Cutting a 10-site piece of the triangular lattice into fragments: lower bounds in the attractive Hubbard model

The sites, with one orbital each, lie on a triangular grid:

 1   2
   3   4   5
 6       7   8
   9  10

The 14 nearest-neighbour bonds are 1–2–3–4–5, 7–8, 9–10, 1–3, 2–4, 3–6, 4–7, 5–7, 5–8, 6–9 and 7–10. The Hamiltonian is H = −t Σ hᵢⱼ + U Σ nᵢ↑nᵢ↓, where hᵢⱼ = Σσ (c†ᵢσ cⱼσ + h.c.) hops along a bond. Here t = 1 and U = −4, so energies are in units of t.

We bound E₀, the lowest energy of this finite lattice model with 10 electrons, using interacting pieces of at most five sites.

Bounds are rounded outwards (lower ones down, upper ones up). Gaps and percentages come from the printed numbers.

From above, the best determinant found gives −26.148 and a Lanczos vector of spin 0 over 63,504 determinants gives E₀ ≤ −27.230, with a hopping energy of −11.8. For a lower bound, put xᵢ = nᵢ − 1 and qᵢ = xᵢ²/2. Since Σxᵢ = 0, the on-site terms equal −4Σqᵢ, and any multiple μΣxᵢ can be subtracted. If H is cut into pieces, E₀ is at least the sum of their lowest eigenvalues, each taken over all electron numbers N and spins S (Anderson's bound).

Start with the stars (a site and its neighbours). A piece that lies inside a larger one is dropped. Each term is shared equally among those of the six pieces that contain it. Here μ = 0. Like pieces share a row.

piece | how many | N, S | energy ≥
−(h₁₂ + h₁₃) − (1/2)(h₂₃ + h₂₄ + h₃₄ + h₃₆) − 4q₁ − 2q₂ − (4/3)(q₃ + q₄ + q₆) | 2 | 4, 0 | −7.533
−(1/2)(h₂₃ + h₂₄ + h₃₄ + h₄₅ + h₄₇ + h₅₇) − 2(q₂ + q₅) − (4/3)(q₃ + q₄ + q₇) | 1 | 4, 0 | −6.067
−(1/2)(h₃₆ + h₆₉) − (4/3)(q₃ + q₆ + q₉) | 3 | 2, 0 or 4, 0 | −2.794

So E₀ ≥ −2×7.533 − 6.067 − 3×2.794 = −29.515. The pieces' ground states disagree: ⟨h₂₃⟩ is 0.96 in {1, 2, 3, 4, 6} but 1.38 in {2, 3, 4, 5, 7} (the symmetry-averaged trial state has 0.83), and ⟨q₄⟩ is 0.329 in {2, 3, 4, 5, 7} but 0.442 in {4, 5, 7, 8, 10} (the trial state has 0.367). Moving a little of a term to the piece where it contributes the higher energy raises the sum.

The next table tunes the shares, then adds a free-electron piece that spans the whole graph (its minimum is −Σ|one-electron levels|), and then lets overlapping pieces trade terms Sᵢ·Sⱼ, xᵢxⱼ and longer hops that cancel in the sum. Each entry has its own tuned μ.

pieces | how many | sites in each | equal | tuned | free piece | trades | gap/hopping energy | seconds
bonds | 14 | 2 | −39.81 | −39.74 | −32.20 | −32.20 | 42% | 0.8
stars | 6 | 3–5 | −29.50 | −28.06 | −28.06 | −27.99 | 6.4% | 2.4
connected triples | 21 | 3 | −33.07 | −30.63 | −29.93 | −29.69 | 21% | 3.2
connected sets of four | 32 | 4 | −32.67 | −28.76 | −28.73 | −28.40 | 9.9% | 8.7

For the stars, the three steps remove 63%, 0% and 3% of the equal shares' gap.

Here is a whole certificate on the stars, with the shares from the column “trades” rounded. Here μ = 0.1. Copies are images under the symmetry (1↔8, 2↔5, 3↔7, 6↔10). A piece's slack is its mean in the symmetry-averaged trial state less its bound.

piece | copies | N, S | energy ≥ | slack
−(h₁₂ + h₁₃) − 0.94h₂₃ − 0.81h₂₄ − 0.01(h₂₆ + h₄₆) − 0.79h₃₄ − 0.55h₃₆ − 4q₁ − 3.78q₂ − 3.97q₃ − 0.04q₄ + 0.03q₆ − 0.1(x₁ + x₂) − 0.13x₃ − 0.01x₄ + 0.12x₆ + 0.02(x₂x₃ + x₃x₄) + 0.12x₃x₆ + 0.02S₂·S₃ − 1.48S₂·S₄ − 1.2S₃·S₄ − 0.14S₃·S₆ | 2 | 6, 0 | −8.599 | 0.131
−0.04(h₂₃ + h₅₇) − 0.19(h₂₄ + h₄₅) + 0.01h₂₅ − 0.01(h₂₇ + h₃₅) − 0.2(h₃₄ + h₄₇) − 0.02h₃₇ − 0.22(q₂ + q₅) − 0.11(q₃ + q₇) − 3.92q₄ − 0.01(x₂ + x₅) − 0.02(x₃ + x₇) − 0.07x₄ − 0.02(x₂x₃ + x₃x₄ + x₄x₇ + x₅x₇) − 0.02(S₂·S₃ + S₅·S₇) + 1.48(S₂·S₄ + S₄·S₅) + 1.2(S₃·S₄ + S₄·S₇) | 1 | 2, 0 | −2.692 | 0.175
−0.41h₃₆ − 0.03h₃₉ − 0.2h₆₉ + 0.08q₃ − 3.38q₆ − 0.37q₉ + 0.02x₃ − 0.2x₆ − 0.09x₉ − 0.12x₃x₆ + 0.08x₆x₉ + 0.14S₃·S₆ + 1.37S₆·S₉ | 2 | 4, 0 | −2.283 | 0.082
−0.77(h₆₉ + h₉,₁₀) − 0.03h₆,₁₀ − 0.65(q₆ + q₁₀) − 3.26q₉ − 0.02(x₆ + x₁₀) + 0.05x₉ − 0.08(x₆x₉ + x₉x₁₀) − 1.37(S₆·S₉ + S₉·S₁₀) | 1 | 2, 0 | −3.283 | 0.130
−0.02(h₂₃ + h₅₇) − 0.01(h₂₅ + h₃₄ + h₄₇) + 0.01(h₂₆ + h₂₇ + h₃₅ + h₄₆ + h₄,₁₀ + h₅,₁₀) − 0.04(h₃₆ + h₇,₁₀) + 0.02h₃₇ + 0.03(h₃₉ + h₆,₁₀ + h₇₉) − 0.03(h₆₉ + h₉,₁₀) + 0.01(x₂ + x₅) + 0.03(x₃ + x₇ + x₉) − 0.01x₄ | 1 | free | −0.278 | 0.054

So E₀ ≥ −2×8.599 − 2.692 − 2×2.283 − 3.283 − 0.278 = −28.017. The slacks of all copies add up to 0.785, which is this certificate's gap up to rounding, and 33% of that lies in the piece on {1, 2, 3, 4, 6} and its image. The best entry in the table of all the cuts gives −27.99 ≤ E₀ ≤ −27.230.